3-state Potts model on the star lattice, with J₁, J₂, J₄ and J₅

The infinite star lattice has sites (0,−5), (−5,0), (5,0), (3,1), (1,3), (0,5), repeated with periods (4,4) and (−4,8), with metric R² = x² + xy + y². Each site has one of 3 colours s, and H = Σ J δ(sᵢ, sⱼ), counting each pair once, with couplings labelled by symmetry class.

class | R² | example | pairs per site
1 | 3 | (5,0) to (3,1) | 1
2 | 4 | (3,1) to (1,3) | 1/2
4 | 25 | (5,0) to (0,5) | 1
5 | 27 | (7,0) to (1,3) | 1

Bound the ground-state energy per site, E₀, for (J₁, J₂, J₄, J₅) = (−3, 1, −1, 2), (6, 5, −1, −1), (6, 2, 1, −1) and (3, 1, −1, −1).

With spatial averages P = ⟨δ(sᵢ, sⱼ)⟩, the energy per site is E = J₁P₁ + (1/2)J₂P₂ + J₄P₄ + J₅P₅. An inequality that holds in every state of a small cluster can be averaged over all the cluster's symmetry images. That makes it a linear constraint on these moments in any configuration, periodic or not. Below, a, b, c, … are the values on a cluster's sites, in order, and brackets give the classes of their pairs. Each step adds a constraint that the last optimum violates, and minimizes E again. The steps were picked from a wider search, with the final certificate known.

For (−3, 1, −1, 2), E = −3P₁ + (1/2)P₂ − P₄ + 2P₅. Term by term, E ≥ −4 at the moments (P₁, P₂, P₄, P₅) = (1, 0, 1, 0).
On the 4-site cluster a (1,3), b (0,5), c (5,0), d (3,1) [ab, cd in class 1; da in 2; bc in 4], one of a = b, b = c, c = d, d ≠ a must fail. Their failure rates obey 2(1 − P₁) + (1 − P₄) + (P₂) ≥ 1, or L₁ = 2 − 2P₁ + P₂ − P₄ ≥ 0. It was −1 at the last optimum; now linear programming gives E ≥ −7/2 at (1, 1, 1, 0).
On the 4-site cluster a (1,3), b (0,5), c (5,0), d (7,0) [ab in 1; cd in 2; bc in 4; da in 5], one of a = b, b = c, c = d, d ≠ a must fail. Their failure rates obey (1 − P₁) + (1 − P₄) + (1 − P₂) + (P₅) ≥ 1, or L₂ = 2 − P₁ − P₂ − P₄ + P₅ ≥ 0. It was −1; now E ≥ −13/4 at (1, 1/2, 1/2, 0).
On (5,0), (3,1), (1,3) [ab in 1; bc in 2; ac in a further class 3, with R² = 13], weights 1, −1, 1 give ⟨Σ N²⟩ = 3 − 2P₁ − 2P₂ + 2P₃ ≥ 1, or 1 − P₁ − P₂ + P₃ ≥ 0. Here N is the total weight of the sites of one colour, and 3 integers with a given sum have the least Σ N² when as equal as possible. On a (4,−3), b (7,0), c (3,1), d (1,3) [cd in 2; ac, bc in 3; ab, ad, bd in 5], weights 1, 1, −1, 1 give ⟨Σ N²⟩ = 4 − 2P₂ + 6P₅ − 4P₃ ≥ 1+1, or 1 − P₂ + 3P₅ − 2P₃ ≥ 0. Adding these two with weights 2 and 1 cancels P₃ and leaves L₃ = 3 − 2P₁ − 3P₂ + 3P₅ ≥ 0. It was −1/2; now E ≥ −19/6 at (1, 1/3, 1/3, 0).
The certificate is E + 19/6 = L₁ + (1/6)L₃ + (2/3)(1 − P₁) + (3/2)P₅, in which no term is negative. From above, a search of periodic cells suggests colour 1 at (−4,3), (1,3), (−3,4), (−1,4), (0,5), (7,5); colour 2 at (3,−4), (4,−3), (4,−1), (5,0), (3,1), (5,7); otherwise colour 3, with periods (12,0), (0,12) (18-site cell). Per cell 18 of 18, 3 of 9, 6 of 18 and 0 of 18 pairs are alike, which matches the optimum, so E₀ = −19/6.
Relative to the ordering energy (a uniformly random configuration’s energy minus this one’s), −1/2 + 19/6 = 8/3, the gap went 31%, 13%, 3.1%, 0, and dropping one constraint reopens it to 31% (L₁) or 3.1% (L₃). For general couplings the multipliers are −J₄ on L₁, (−J₂ − 2J₄)/6 on L₃, (J₂ + 8J₄ − 3J₁)/3 on (1 − P₁) and (J₂ + 2J₄ + 2J₅)/2 on P₅. Varying J₅ alone, the proof holds for J₅ ≥ 1/2.

For (6, 5, −1, −1), E = 6P₁ + (5/2)P₂ − P₄ − P₅. With L₁ to L₃, E ≥ −2 at (0, 0, 1, 1).
On (5,0), (3,1), (0,5) [ab in 1; bc in 3; ac in 4], weights 1, 1, −1 give ⟨Σ N²⟩ = 3 + 2P₁ − 2P₄ − 2P₃ ≥ 1, or 1 + P₁ − P₄ − P₃ ≥ 0. On a (4,−1), b (5,0), c (3,1), d (1,3) [ab, ac, bc in 1; cd in 2; ad, bd in 3], unit weights give ⟨Σ N²⟩ = 4 + 6P₁ + 2P₂ + 4P₃ ≥ 4+1+1, or −1 + 3P₁ + P₂ + 2P₃ ≥ 0. Adding these two with weights 2 and 1 cancels P₃ and leaves L₄ = 1 + 5P₁ + P₂ − 2P₄ ≥ 0. It was −1; now E ≥ −3/2 at (0, 0, 1/2, 1).
On (7,0), (3,1), (1,3) [bc in 2; ab in 3; ac in 5], weights −1, 1, 1 give ⟨Σ N²⟩ = 3 + 2P₂ − 2P₅ − 2P₃ ≥ 1, or 1 + P₂ − P₅ − P₃ ≥ 0. On a (5,0), b (3,1), c (1,3), d (0,5) [ab, cd in 1; bc in 2; ac, bd in 3; ad in 4], unit weights give ⟨Σ N²⟩ = 4 + 4P₁ + 2P₂ + 2P₄ + 4P₃ ≥ 4+1+1, or −1 + 2P₁ + P₂ + P₄ + 2P₃ ≥ 0. Adding these two with weights 2 and 1 cancels P₃ and leaves L₅ = 1 + 2P₁ + 3P₂ + P₄ − 2P₅ ≥ 0. It was −1/2; now E ≥ −5/4 at (0, 0, 1/2, 3/4).
On a (4,−3), b (4,−1), c (5,0), d (7,0), e (3,1), f (1,3), with [ab] for δ(a, b), add these lines, whose means follow the arrows:
  2([bc] + [be] + [ce]) → 6P₁
  2([ab] + [cd] + [ef]) → 6P₂
  −([ad] + [af] + [df]) → −3P₅
Over 3⁶ states the least sum is −1, so L₆ = 1 + 6P₁ + 6P₂ − 3P₅ ≥ 0. It was −5/4; now E ≥ −5/6 at (0, 0, 1/2, 1/3).
The certificate is E + 5/6 = (1/2)L₄ + (1/3)L₆ + (3/2)P₁. Take colour 1 where 8x + y ≡ 1, 17, 28, 31, 32, 35 mod 36; colour 2 for 5, 16, 19, 20, 23, 25; otherwise colour 3 (18-site cell). Per cell 0 of 18, 0 of 9, 9 of 18 and 6 of 18 pairs are alike, which matches the optimum, so E₀ = −5/6.
Relative to the ordering energy, 13/6 + 5/6 = 3, the gap went 39%, 22%, 14%, 0, and dropping one constraint reopens it to 17% (L₄) or 14% (L₆). The simpler choice of colour 1 where 4x − y ≡ 4, 11 mod 12; colour 2 for 7, 8; otherwise colour 3 (6-site cell) has moments (0, 0, 1/2, 0), so the certificate's nonzero term is L₆ = 1, and it lies (1/3)·1 = 1/3 above the lower bound.

For (6, 2, 1, −1), E = 6P₁ + P₂ + P₄ − P₅. With L₁ to L₆, E ≥ −2/3 at (0, 1/3, 0, 1).
On a (4,−1), b (5,0), c (7,0), d (3,1), e (8,1), f (1,3), g (8,3), k (0,5), l (0,7), add:
  6[bd] + 3([ce] + [fk]) + 2([ab] + [ad]) → 16P₁
  3([bc] + [df]) + [eg] + [kl] → 8P₂
  3([bk] + [de]) → 6P₄
  −2[cf] − 3([bg] + [dl]) → −8P₅
  2([be] + [dk]) − ([ac] + [af] + [cg] + [fl]) → 0, in class 3
  2[ek] − 2[gl] → 0, in a further class 8′, with R² = 48
Over 3⁹ states the least sum is −4, so L₇ = 2 + 8P₁ + 4P₂ + 3P₄ − 4P₅ ≥ 0. It was −2/3; now E ≥ −1/2 at (0, 1/6, 0, 2/3).
The certificate is E + 1/2 = (1/4)L₇ + 4P₁ + (1/4)P₄. Take colour 1 at (1,−4), (4,−3), (−8,−1), (−5,0), (7,0), (3,1), (1,3), (13,3), (−3,4), (9,4), (0,7), (3,8); colour 2 at (0,−7), (0,−5), (3,−4), (−3,−1), (4,−1), (−9,1), (8,1), (−4,3), (11,4), (0,5), (7,5), (1,8); otherwise colour 3, with periods (16,−8), (4,16) (36-site cell). Per cell 0 of 36, 3 of 18, 3 of 36 and 24 of 36 pairs are alike, and the moments are (0, 1/6, 1/12, 2/3), so −1/2 ≤ E₀ ≤ −5/12. The gap, (1/4)·(1/4) + (1/4)·(1/12) = 1/12, comes from L₇ = 1/4 and P₄ = 1/12. The search did not close it.
Relative to the ordering energy, 7/3 + 5/12 = 11/4, the gap went 9.1%, 3.0%, and dropping one constraint widens it to 9.1% (L₇). The simpler choice of colour 1 at (0,−5), (4,−3), (5,0), (7,0), (−9,1), (−4,1), (1,3), (−5,5); colour 2 at (1,−9), (5,−5), (−1,−3), (−5,0), (3,1), (−3,4), (0,5), (0,7); otherwise colour 3, with periods (8,8), (−8,16) (24-site cell) has moments (0, 1/4, 1/12, 17/24), so the certificate's nonzero terms are L₇ = 5/12 and P₄ = 1/12, and it lies (1/4)·(5/12) + (1/4)·(1/12) = 1/8 above the lower bound.

For (3, 1, −1, −1), E = 3P₁ + (1/2)P₂ − P₄ − P₅. With L₁ to L₇, E ≥ −3/2 at (0, 1/3, 2/3, 1).
On (7,0), (1,3), (0,5) [bc in 1; ab in 5; ac in a further class 7, with R² = 39], weights −1, 1, 1 give ⟨Σ N²⟩ = 3 + 2P₁ − 2P₅ − 2P₇ ≥ 1, or 1 + P₁ − P₅ − P₇ ≥ 0. On (4,−3), (−4,1), (1,3) [ac in 5; bc in 7; ab in 8′], weights −1, 1, 1 give ⟨Σ N²⟩ = 3 − 2P₅ + 2P₇ − 2P₈′ ≥ 1, or 1 − P₅ + P₇ − P₈′ ≥ 0. On a (4,−1), b (5,0), c (3,1), d (1,3) [ab, ac, bc in 1; cd in 2; ad, bd in 3], unit weights give ⟨Σ N²⟩ = 4 + 6P₁ + 2P₂ + 4P₃ ≥ 4+1+1, or −1 + 3P₁ + P₂ + 2P₃ ≥ 0. On a (3,−4), b (−1,−3), c (4,−1), d (−4,1), e (3,1), f (1,3), g (−1,4) [ce, fg in 1; ef in 2; ab, ac, bd, cf, eg in 3; ae, cg in 4; dg in 5; ad, af, bc, df in 7; ag, be in 8′; bg, de in a further class 9, with R² = 49; bf, cd in a further class 10, with R² = 52], weights −1, 1, 1, 1, 1, −1, −1 give ⟨Σ N²⟩ = 7 + 4P₁ − 2P₂ − 4P₄ − 2P₅ − 6P₃ + 4P₈′ ≥ 1, or 3 + 2P₁ − P₂ − 2P₄ − P₅ − 3P₃ + 2P₈′ ≥ 0. Adding these four with weights 4, 4, 3 and 2 cancels P₃, P₇ and P₈′ and leaves L₈ = 11 + 17P₁ + P₂ − 4P₄ − 10P₅ ≥ 0. It was −4/3; now E ≥ −17/12 at (1/6, 1/6, 1, 1).
The certificate is E + 17/12 = (3/8)L₄ + (1/96)L₆ + (1/16)L₈ + (11/32)(1 − P₅). Take colour 1 at (−1,−3), (4,−3), (7,0), (−4,3), (1,3), (1,8); colour 2 at (3,−4), (−3,−1), (3,1), (8,1), (−3,4), (0,7); otherwise colour 3, with periods (8,8), (−8,16) (24-site cell). Per cell 4 of 24, 2 of 12, 24 of 24 and 24 of 24 pairs are alike, which matches the optimum, so E₀ = −17/12.
Relative to the ordering energy, 1/2 + 17/12 = 23/12, the gap went 4.3%, 0, and dropping one constraint reopens it to 11% (L₄), 0.62% (L₆) or 4.3% (L₈). As P₄ = 1 − L₄ + (1/8)L₆ + (1/4)L₈ − (23/8)(1 − P₅), and P₄ ≤ 1 always, any configuration within ε of E₀ has 1 − (92/11)ε ≤ P₄ ≤ 1.

The searches whose results were kept took 0.3 s.